Boundary terms in a cluster bound for the t–J–V model on the chain with third-neighbour bonds at n = 5/6

Spin-½ electrons move on an infinite one-dimensional lattice, and the operators c are projected so that no site is doubly occupied. The bonds are of two types:
  α (first neighbours): j–(j+1), with t = 1, V = 0.5, J = 1
  β (third neighbours): j–(j+3), with t = −0.3, V = 0.15, J = 0.09
Each site has four bonds.

  H = Σ_bonds [−t T_ij + V n_i n_j + J(S_i·S_j − (1/4) n_i n_j)],

with T_ij = Σ_σ (c†_iσ c_jσ + h.c.), n_i = n_i↑ + n_i↓ and S_i the spin at i. There are n = 5/6 electrons per site, and e is the ground-state energy per site.

Take 8 consecutive sites, numbered 1 to 8. Which equalities between the means of equivalent operators raise its lower bound on e most, starting from equal weights?

Bounds are rounded outwards (lower ones down, upper ones up). Gaps and percentages come from the printed numbers.

Averaging a ground state over the lattice's symmetries keeps its energy and gives equivalent terms equal means. So if a cluster operator h has the same total coefficient, for each type of term, as one cell of H − μ Σ n_i, then e − (5/6)μ = ⟨h⟩, which is at least the lowest level λ of h over all sectors of particle number and Sᶻ. Each bound has its own best μ, and a cluster's means refer to a mixture of the lowest states of h with the right density. The cluster has the bonds α 12 23 34 45 56 67 78, β 14 25 36 47 58. Equal weights give
  h = −(1/7)(T_12 + T_23 + T_34 + T_45 + T_56 + T_67 + T_78) + 0.06(T_14 + T_25 + T_36 + T_47 + T_58) + (1/7)(S_1·S_2 + S_2·S_3 + S_3·S_4 + S_4·S_5 + S_5·S_6 + S_6·S_7 + S_7·S_8) + (1/28)(n_1 n_2 + n_2 n_3 + n_3 n_4 + n_4 n_5 + n_5 n_6 + n_6 n_7 + n_7 n_8) + 0.018(S_1·S_4 + S_2·S_5 + S_3·S_6 + S_4·S_7 + S_5·S_8) + 0.0255(n_1 n_4 + n_2 n_5 + n_3 n_6 + n_4 n_7 + n_5 n_8) − μ[0.125(n_1 + n_2 + n_3 + n_4 + n_5 + n_6 + n_7 + n_8)],
and e ≥ −0.4515 at μ ≈ 1.49. The largest sector has 560 states. Some of the means that should agree are (uncertified)
  T_12 0.212, T_23 0.325, T_34 0.402, T_45 0.416;
  S_1·S_2 −0.482, S_2·S_3 −0.265, S_3·S_4 −0.245, S_4·S_5 −0.293;
  n_1 n_2 0.773, n_2 n_3 0.652, n_3 n_4 0.566, n_4 n_5 0.545;
  T_14 −0.148, T_25 −0.159, T_36 −0.123;
  S_1·S_4 −0.014, S_2·S_5 0.015, S_3·S_6 0.033;
  n_1 n_4 0.691, n_2 n_5 0.640, n_3 n_6 0.618;
  n_1 0.917, n_2 0.856, n_3 0.794, n_4 0.767.

Upper bounds come from trial states. Uncorrelated sites, filled at random, have energy 151/576. A Fermi sea with one fixed spin direction on each site in a quadrupled cell (a net spin of 0.17 per site, densities that differ by up to 0.39 on equivalent sites) gives e ≤ −0.0652. Matrix-product states of bond dimension 16, 40 and 100 give e ≤ −0.4012, −0.4040 and −0.4046. A gap is the distance from a lower bound to −0.4046, relative to the energy 151/576 + 0.4046 ≈ 0.6668 gained over the uncorrelated sites.

If operators F and G are equivalent in the lattice, a multiple of F − G may be added to h, and the best one forces ⟨F⟩ = ⟨G⟩. Below, operators are averaged over the permutations generated by (1 8)(2 7)(3 6)(4 5). We write S_ij = ½ c†_i σ c_j + h.c. (σ being the Pauli matrices). For the five types of operator whose means disagree most, among simple ones on up to three orbitals, imposing just the most violated relation gives
  S_3·S_4 − S_1·S_2, with mean 0.237: e ≥ −0.4400;
  n_1 n_2 − n_4 n_5, with mean 0.228: e ≥ −0.4453;
  n_1 T_45 − n_4 T_78, with mean 0.214: e ≥ −0.4459;
  n_1 n_2 n_3 − n_3 n_4 n_5, with mean 0.207: e ≥ −0.4460;
  T_45 − T_12, with mean 0.204: e ≥ −0.4464.
Each step below makes such trials and keeps the best, reoptimizing all coefficients.
step | F | G | ⟨F⟩, ⟨G⟩ before | both after | lower bound | its rise as a share of the starting gap
1 | S_3·S_4 | S_1·S_2 | −0.245, −0.482 | −0.351 | −0.4400 | 25%
2 | n_2 S_4·S_5 | n_1 S_3·S_4 | −0.182, −0.305 | −0.261 | −0.4352 | 10%
3 | n_1 n_6 | n_2 n_7 | 0.708, 0.648 | 0.693 | −0.4340 | 2.6%
4 | T_36 | T_14 | −0.146, −0.191 | −0.173 | −0.4336 | 0.9%
5 | S_3·S_45 | S_1·S_23 | −0.130, −0.153 | −0.141 | −0.4332 | 0.9%
6 | n_1 T_46 | n_3 T_68 | 0.182, 0.153 | 0.168 | −0.4327 | 1.1%
7 | n_3 T_26 | n_2 T_15 | −0.081, −0.118 | −0.098 | −0.4323 | 0.9%
8 | n_3 S_4·S_5 | n_4 S_2·S_3 | −0.224, −0.241 | −0.233 | −0.4320 | 0.6%
9 | n_4 T_12 | n_2 T_45 | 0.308, 0.289 | 0.299 | −0.4317 | 0.6%
10 | S_1·S_67 | S_2·S_78 | −0.012, −0.024 | −0.018 | −0.4315 | 0.4%
11 | n_2 T_47 | n_1 T_36 | −0.139, −0.155 | −0.148 | −0.4314 | 0.2%
12 | S_1·S_45 | S_4·S_78 | −0.048, −0.060 | −0.054 | −0.4311 | 0.6%

Steps 2, 3, 5, 6, 7, 8, 9, 10, 11 and 12 bring in operators that h did not contain. Rounded to three decimals, the final certificate, at μ = 1.559, adds to h
  0.175(S_3·S_4 − S_1·S_2) + 0.064(n_2 S_4·S_5 − n_1 S_3·S_4) + 0.048(n_1 n_6 − n_2 n_7) + 0.042(T_36 − T_14) + 0.039(S_3·S_45 − S_1·S_23) + 0.063(n_1 T_46 − n_3 T_68) + 0.015(n_3 T_26 − n_2 T_15) + 0.063(n_3 S_4·S_5 − n_4 S_2·S_3) + 0.02(n_4 T_12 − n_2 T_45) + 0.029(S_1·S_67 − S_2·S_78) + 0.023(n_2 T_47 − n_1 T_36) + 0.037(S_1·S_45 − S_4·S_78).
With 0, 1, 2, … electrons the lowest levels are about 0.00, −0.47, −0.88, −1.24, −1.49, −1.65, −1.730, −1.730, −1.66. The proved minimum gives e ≥ −1.7304 + 1.559 × 5/6 ≥ −0.4313. A separate certificate, not shown, has less rounded coefficients, and its own minimum over all particle numbers gives −0.4311.

Optimizing the weights of H's terms imposes 18 relations and gives −0.4310. Whole families add to that:
family | more relations | lower bound | share of that gap closed
+ S_k·S_ij | 51 | −0.4288 | 8.3%
+ n_k S_i·S_j | 51 | −0.4291 | 7.2%
+ n_k T_ij | 51 | −0.4303 | 2.7%
+ T_ij | 4 | −0.4308 | 0.8%
+ S_i·S_j | 4 | −0.4309 | 0.4%
+ the families on up to two orbitals together | 12 | −0.4307 | 1.1%
The single families' largest mismatches at the optimized weights are S_1·S_23 −0.140 against S_3·S_12 −0.149; n_1 S_2·S_3 −0.230 against n_3 S_1·S_2 −0.237; n_2 T_48 −0.095 against n_1 T_37 −0.103; T_15 −0.104 against T_26 −0.112; S_1·S_6 0.064 against S_2·S_7 0.058.
The families n_i n_j and n_k n_i n_j, with 20 relations in all, gain next to nothing alone and have no row.

The gap 0.0261 of the bound −0.4307 splits among the terms of H by the difference of their uncertified means:
term | coefficient per site | mean in the bound | in the best trial state | part of the gap
T_ij on α bonds | −1 | 0.3128 | 0.3075 | 0.005
S_i·S_j on α bonds | 1 | −0.3211 | −0.3118 | 0.009
n_i n_j on α bonds | 0.25 | 0.6685 | 0.6696 | 0.0003
T_ij on β bonds | 0.3 | −0.1640 | −0.1286 | 0.011
S_i·S_j on β bonds | 0.09 | −0.0126 | −0.0130 | −0.00004
n_i n_j on β bonds | 0.1275 | 0.6781 | 0.6825 | 0.001

Result: −0.4288 ≤ e ≤ −0.4046, a gap of 3.6%. The lower bound comes from adding the family S_k·S_ij, by a separate certificate that is not shown. The best mean-field energy found, −0.0652, is too high by 0.3394 to 0.3636.